Weighted Anderson clusters for a spin-(½, ½, 1, 5/2) Heisenberg strip with four sites, one square and two pentagons per cell

Each cell n ∈ ℤ has spins aₙ, bₙ, cₙ and dₙ of lengths ½, ½, 1 and 5/2 (ħ = 1), and

H = Σₙ [0.5 (aₙ·bₙ + bₙ·cₙ) + aₙ·dₙ + bₙ·bₙ₊₁ + cₙ·dₙ + dₙ·aₙ₊₁].

Bound the ground-state energy per cell, e, by sharing each coupling among its copies in a finite cluster, equally and then optimally.

Gaps come from the printed, rounded bounds.

If the translates of K add up to H, then e is at least K's lowest level. All bounds are verified and rounded outwards. On the consecutive sites a₁, b₁, c₁, d₁, a₂, b₂ (written a₁…b₂), equal shares give

K = (1/4) (a₁·b₁ + a₂·b₂) + a₁·d₁ + (1/2) b₁·c₁ + b₁·b₂ + c₁·d₁ + d₁·a₂.

The lowest sectors of K begin at −7.813 for total spin ½ (5 multiplets), −7.022 for 3/2 (11), −5.297 for 5/2 (14) and −2.635 for 7/2 (11). So e ≥ −7.813.

On d₁…b₃, equal shares give

K = (1/4) (a₂·b₂ + a₃·b₃) + a₂·d₂ + (1/2) (b₂·c₂ + d₁·a₂ + d₂·a₃) + b₂·b₃ + c₂·d₂.

The lowest sectors of K begin at −6.049 for total spin 1 (36 multiplets), −6.899 for 2 (46), −7.3642 for 3 (47) and −6.622 for 4 (42). So e ≥ −7.365.

The lowest multiplet has ⟨a₂·b₂⟩ = −0.10 and ⟨a₃·b₃⟩ = 0.08; ⟨d₁·a₂⟩ = −1.18 and ⟨d₂·a₃⟩ = −1.73. To first order, moving part of a positive coupling to a copy with a higher mean raises the level. Optimizing and rounding gives

K = 0.5 a₃·b₃ + a₂·d₂ + 0.5 b₂·c₂ + b₂·b₃ + c₂·d₂ + 0.9 d₁·a₂ + 0.1 d₂·a₃.

The lowest sectors of K begin at −6.610 for total spin 2, −7.207 for 3, −7.096 for 4 and −6.015 for 5. So e ≥ −7.207.

Matrix-product states of bond dimension χ give e ≤ −6.345 (χ = 2), −6.638 (χ = 4), −6.789 (χ = 8), −6.802 (χ = 16), −6.805 (χ = 32) and −6.806 (χ = 48). For 9 of the 11 clusters tried, picked by their results, the table has the lower bound with equal shares, that level's total spin, and the bound with optimized shares. A gap is the distance to −6.806 as a fraction of |e| ≈ 6.806.

cluster | spins | states | equal shares | total spin | gap | optimized | gap | time
a₁…b₂ | 6 | 288 | −7.813 | ½ | 15% | −7.778 | 14% | 0.02 s
d₁…b₃ | 7 | 1728 | −7.365 | 3 | 8.2% | −7.207 | 5.9% | 0.05 s
b₁…d₂ | 7 | 2592 | −7.151 | 5/2 | 5.1% | −7.140 | 4.9% | 0.06 s
a₁…d₂ | 8 | 5184 | −7.30801 | 2 | 7.4% | −7.138 | 4.9% | 0.1 s
b₁…a₃ | 8 | 5184 | −7.325 | 2 | 7.6% | −7.140 | 4.9% | 0.1 s
c₁…b₃ | 8 | 5184 | −7.363 | 2 | 8.2% | −7.173 | 5.4% | 0.1 s
d₁…c₃ | 8 | 5184 | −7.376 | 4 | 8.4% | −7.204 | 5.8% | 0.1 s
b₁…b₃ | 9 | 10368 | −7.116 | 5/2 | 4.6% | −6.934 | 1.9% | 0.2 s
a₁…b₃ | 10 | 20736 | −7.211 | 2 | 6.0% | −6.934 | 1.9% | 0.8 s

So −6.934 ≤ e ≤ −6.806. The lower bound comes from the row b₁…b₃, by a separate certificate that is not printed. On d₁…b₃ optimizing gains 0.158. With the rest kept equal, reweighting aₙ·bₙ alone recovers 20% of the unrounded gain; dₙ·aₙ₊₁ alone, 88% (separate gains need not add up).

On a₁…b₃, the rounded shares below, listed from left to right, prove e ≥ −6.937. This cluster's −6.934 in the table above uses the shares before rounding. At the optimum, some state of the lowest level gives all copies of a term one mean. The means are uncertified.

term | copies' means at equal shares | new shares | common mean at the optimum | trial state
aₙ·bₙ | −0.18, 0.01, −0.06 | 0, 0.49, 0.01 | −0.075 | −0.057
aₙ·dₙ | −1.72, −1.41 | 0, 1 | −1.457 | −1.425
bₙ·cₙ | −0.40, −0.07 | 0.25, 0.25 | −0.202 | −0.169
bₙ·bₙ₊₁ | −0.37, −0.59 | 0.58, 0.42 | −0.462 | −0.413
cₙ·dₙ | −3.43, −3.47 | 0.51, 0.49 | −3.438 | −3.445
dₙ·aₙ₊₁ | −1.38, −1.73 | 0.99, 0.01 | −1.438 | −1.411

With coupling J on aₙ·dₙ, bₙ·bₙ₊₁, cₙ·dₙ and dₙ·aₙ₊₁, the cluster d₁…b₃ has these rounded best shares. The upper bounds use χ ≤ 16.

J | equal-share bound | shares of aₙ·bₙ | dₙ·aₙ₊₁ | e ≥ | e ≤
0.25 | −2.068 | 0.3, 0.2 | 0.16, 0.09 | −2.057 | −2.004
0.5 | −3.777 | 0.05, 0.45 | 0.35, 0.15 | −3.682 | −3.495
1.5 | −10.993 | 0, 0.5 | 1.4, 0.1 | −10.772 | −10.157
2 | −14.632 | 0, 0.5 | 1.9, 0.1 | −14.344 | −13.521